The saturation field of a Heisenberg magnet on an infinite decorated chain of three sites per cell

Site i has spin sᵢ and spin vector Sᵢ (ħ = 1). H is the sum of h over all shifts of the site numbers by multiples of 3. When −BΣᵢ Sᵢᶻ is added, the fully polarized state is a ground state exactly when B ≥ B*. Enclose B* for
  (a) h = S₁·S₂ + S₁·S₅ + S₂·S₃ + S₂·S₅ + S₂·S₆ + S₃·S₄, with spin 1 on sites 1 and 3; 3/2 on site 2
  (b) h = 3S₁·S₂ + 2S₁·S₅ + S₂·S₃ + 3S₂·S₅ + 3S₂·S₆ + S₃·S₄, with all spins 1/2
  (c) h = S₁·S₂ + 2S₁·S₅ + 3S₂·S₃ + 3S₂·S₅ + 3S₂·S₆ + 3S₃·S₄, with all spins 1/2
  (d) h = S₁·S₂ + S₁·S₅ + S₂·S₃ + S₂·S₅ + S₂·S₆ + S₃·S₄, with all spins 1/2

(a) Put nᵢ = sᵢ − Sᵢᶻ ≥ 0 and let J be the couplings. Counted from the polarized state, the energy is Σ Jnᵢnⱼ + Σ (B − Σⱼ Jsⱼ)nᵢ plus the transverse exchange. With |A|² = A†A, that exchange is the cross part of W/2, where
  W = |S₃⁺ + S₄⁺|² + (1/2)|2S₁⁺ + S₂⁺ + S₅⁺|² + (1/2)|S₂⁺ + S₅⁺ + 2S₆⁺|² + translates.
The rest of W is Σ κᵢSᵢ⁻Sᵢ⁺, and Sᵢ⁻Sᵢ⁺ = nᵢ(2sᵢ + 1 − nᵢ) ≤ 2sᵢnᵢ. Both W and Σ Jnᵢnⱼ are nonnegative and can be dropped. So no number of flips lowers the energy once B ≥ Σⱼ Jsⱼ + κᵢsᵢ at every site:
site | Σⱼ Jsⱼ | κᵢ | field
1 | 4 | 1 + 2 = 3 | 7
2 | 7 | 1/2 + 1/2 + 1/2 + 1/2 = 2 | 10
3 | 4 | 1 + 2 = 3 | 7
So B* ≤ 10.

One magnon, made by Σ uᵢSᵢ⁻, lowers the energy if B < Σ Jsᵢsⱼ(uᵢ − uⱼ)²/Σ sᵢuᵢ². With u = (0, 1, 0), changing sign from cell to cell,
  B* ≥ [6·1² + (9/4)·2²]/[(3/2)·1²] = 10. The bounds meet, so B* = 10.

(b) Now
  W = (1/4)|4S₁⁺ + S₂⁺|² + (1/2)|S₂⁺ + 4S₆⁺|² + |S₃⁺ + S₄⁺|² + 2|S₁⁺ + S₂⁺ + S₅⁺|² + |S₂⁺ + S₅⁺ + S₆⁺|² + translates.
It is enough that B reach these fields:
site | Σⱼ Jsⱼ | κᵢ | field
1 | 3 | 4 + 1 + 2 = 7 | 13/2
2 | 15/2 | 1/4 + 1/2 + 2 + 2 + 1 + 1 = 27/4 | 87/8
3 | 5/2 | 8 + 1 + 1 = 10 | 15/2
So B* ≤ 87/8.

With u = (0, 7, 1), changing sign from cell to cell,
  B* ≥ [(5/4)·7² + (1/4)·6² + (3/4)·14² + (3/4)·8² + (1/4)·1²]/[(1/2)·7² + (1/2)·1²] = 10.62.

Hence 10.62 ≤ B* ≤ 10.875, a gap of 2.4% of the lower bound.

(c) Now
  W = (1/4)|4S₁⁺ + S₅⁺|² + 3|S₃⁺ + S₄⁺|² + (1/2)|2S₁⁺ + S₂⁺ + S₅⁺|² + 2|S₂⁺ + S₅⁺ + S₆⁺|² + (1/2)|S₂⁺ + S₅⁺ + 2S₆⁺|² + translates.
It is enough that B reach these fields:
site | Σⱼ Jsⱼ | κᵢ | field
1 | 3 | 4 + 3 + 2 = 9 | 15/2
2 | 15/2 | 1/4 + 1/2 + 1/2 + 2 + 2 + 1/2 + 1/2 = 25/4 | 85/8
3 | 9/2 | 3 + 2 + 2 = 7 | 8
So B* ≤ 85/8.

With u = (0, 1, 0), changing sign from cell to cell,
  B* ≥ [(9/4)·1² + (3/4)·2²]/[(1/2)·1²] = 21/2 = 10.5.

Hence 10.5 ≤ B* ≤ 10.625, a gap of 1.2% of the lower bound.

(d) Now
  W = |S₃⁺ + S₄⁺|² + (1/2)|2S₁⁺ + S₂⁺ + S₅⁺|² + (1/2)|S₂⁺ + S₅⁺ + 2S₆⁺|² + translates.
It is enough that B reach these fields:
site | Σⱼ Jsⱼ | κᵢ | field
1 | 3/2 | 1 + 2 = 3 | 3
2 | 3 | 1/2 + 1/2 + 1/2 + 1/2 = 2 | 4
3 | 3/2 | 1 + 2 = 3 | 3
So B* ≤ 4.

With u = (0, 1, 0), changing sign from cell to cell,
  B* ≥ [1² + (1/4)·2²]/[(1/2)·1²] = 4. The bounds meet, so B* = 4.